Frustrating spins 1/2 on a polyhedron of 8 triangles, 3 quadrilaterals and 2 pentagons

All 12 sites have spin s = 1/2. H = Σ J Sᵢ·Sⱼ over 23 bonds:
J = 1 on 1–2, 1–3, 1–4, 2–5, 2–8, 4–5, 4–6, 6–11, 7–9, 7–11, 8–9, 9–10, 10–11, 10–12
J = x on 2–3, 3–4, 3–12, 5–6, 5–8, 6–7, 7–8, 9–12, 11–12
As x rises from 0, bound the first point x* at which the ground state's total spin changes.

Bounds are rounded outwards (lower ones down, upper ones up), and the intercepts and slopes of the states' lines are rounded up. Percentages come from the printed bounds.

Write H = A + xB. For x ≤ 0, Lieb–Mattis applies to the sublattices {1,5,6,7,8,10} and {2,3,4,9,11,12}, of spins 6×1/2 = 3 and 6×1/2 = 3, so S = 0. Let E be the lowest energy with S = 0, and F that of the other 6 sectors. Certified diagonalization (<0.1 s) gives, at x = 0:
S | multiplets | energy ≥ | slope ⟨B⟩ ≤
0 | 132 | −5.739 | 1.742
1 | 297 | −5.405 | 1.672
2 | 275 | −4.737 | 1.385
3 | 154 | −3.379 | 1.625
The 3 sectors left out have energy ≥ −1.580.

Split B into solvable pieces, with S(…) summing spins:
  0.5 S₃·S(2,4,12) ≥ −0.5×(1/2)×(3/2 + 1) = −0.625; likewise S₁₂·S(3,9,11)
  S(5,7)·S(6,8) ≥ −1×(1 + 1) = −2
  0.5 S₃·S(2,4) ≥ −0.5×(1/2)×(1 + 1) = −0.5; likewise S₁₂·S(9,11)
Pairs in several pieces get their full J: 2×0.5 = 1 on 2–3, 3–12 (and pairs equivalent by symmetry). So B ≥ −2×0.625 − 2 − 2×0.5 = −4.25. By Weyl, F ≥ −5.405 − 4.25x while E's state at x = 0 gives E ≤ −5.738 + 1.742x, so x* ≥ 0.333/5.992 ≥ 0.0555.

E and F are concave, so they lie above their chords and below their states' lines ⟨A⟩ + x⟨B⟩. The spin holds while one of E's lines is under F's chords, and has changed once one of F's lines is under E's chords.
x = 2: E ≥ −9.819 with line −1.762 − 4.028x, and F ≥ −8.933 (S = 1) with line −0.933 − 3.999x.
  −5.738 + 1.742x minus F's chord is −0.333 at 0 and 6.679 at 2, so x* ≥ 2×0.333/7.012 ≥ 0.094.
x = 1: E ≥ −5.889 with line −2.244 − 3.643x, and F ≥ −5.364 (S = 1) with line −2.659 − 2.703x.
  −5.738 + 1.742x minus F's chord is −0.333 at 0 and 1.368 at 1, so x* ≥ 1×0.333/1.701 ≥ 0.19.
x = 0.5: E ≥ −4.987 with line −5.562 + 1.152x, and F ≥ −4.95 (S = 1) with line −4.927 − 0.043x.
  [0, 0.5] is safe: at worst, at 0.5, −4.986 < −4.950.
  −5.562 + 1.152x minus F's chord is −0.036 at 0.5 and 0.954 at 1, so x* ≥ 0.5 + 0.5×0.036/0.99 ≥ 0.51.
x = 0.8: E ≥ −5.221 with line −2.937 − 2.853x, and F ≥ −5.05 (S = 1) with line −4.398 − 0.813x.
  −5.562 + 1.152x minus F's chord is −0.036 at 0.5 and 0.4096 at 0.8, so x* ≥ 0.5 + 0.3×0.036/0.4456 ≥ 0.52.
x = 0.6: E ≥ −4.8879 with line −5.2847 + 0.6615x, and F ≥ −4.961 (S = 1) with line −4.8452 − 0.1929x.
  −5.562 + 1.152x minus F's chord is −0.036 at 0.5 and 0.0902 at 0.6, so x* ≥ 0.5 + 0.1×0.036/0.1262 ≥ 0.5285.
  −4.927 − 0.043x minus E's chord is 0.0385 at 0.5 and −0.0649 at 0.6, so x* ≤ 0.5 + 0.1×0.0385/0.1034 ≤ 0.5373.
x = 0.535: E ≥ −4.9475 with line −5.5156 + 1.0621x, and F ≥ −4.9519 (S = 1) with line −4.9031 − 0.091x.
  −5.5156 + 1.0621x minus F's chord is −0.03455 at 0.5 and 0.0045235 at 0.535, so x* ≥ 0.5 + 0.035×0.03455/0.0390735 ≥ 0.5309.
  −4.9031 − 0.091x minus E's chord is 0.0384 at 0.5 and −0.004285 at 0.535, so x* ≤ 0.5 + 0.035×0.0384/0.042685 ≤ 0.5315.

So 0.5309 ≤ x* ≤ 0.5315. The width is 0.11% of the lower end, and Weyl's bound reached 10% of that end. To first order in x, S = 2 would cross at (−4.737 + 5.739)/(1.742 − 1.385) ≈ 2.81. Classical spins start to cant near 0.150. Further diagonalization finds a ground state with S = 1 at x = 0.533; S = 0 at x = 1, 1.5, 2, 3, 5 and 10.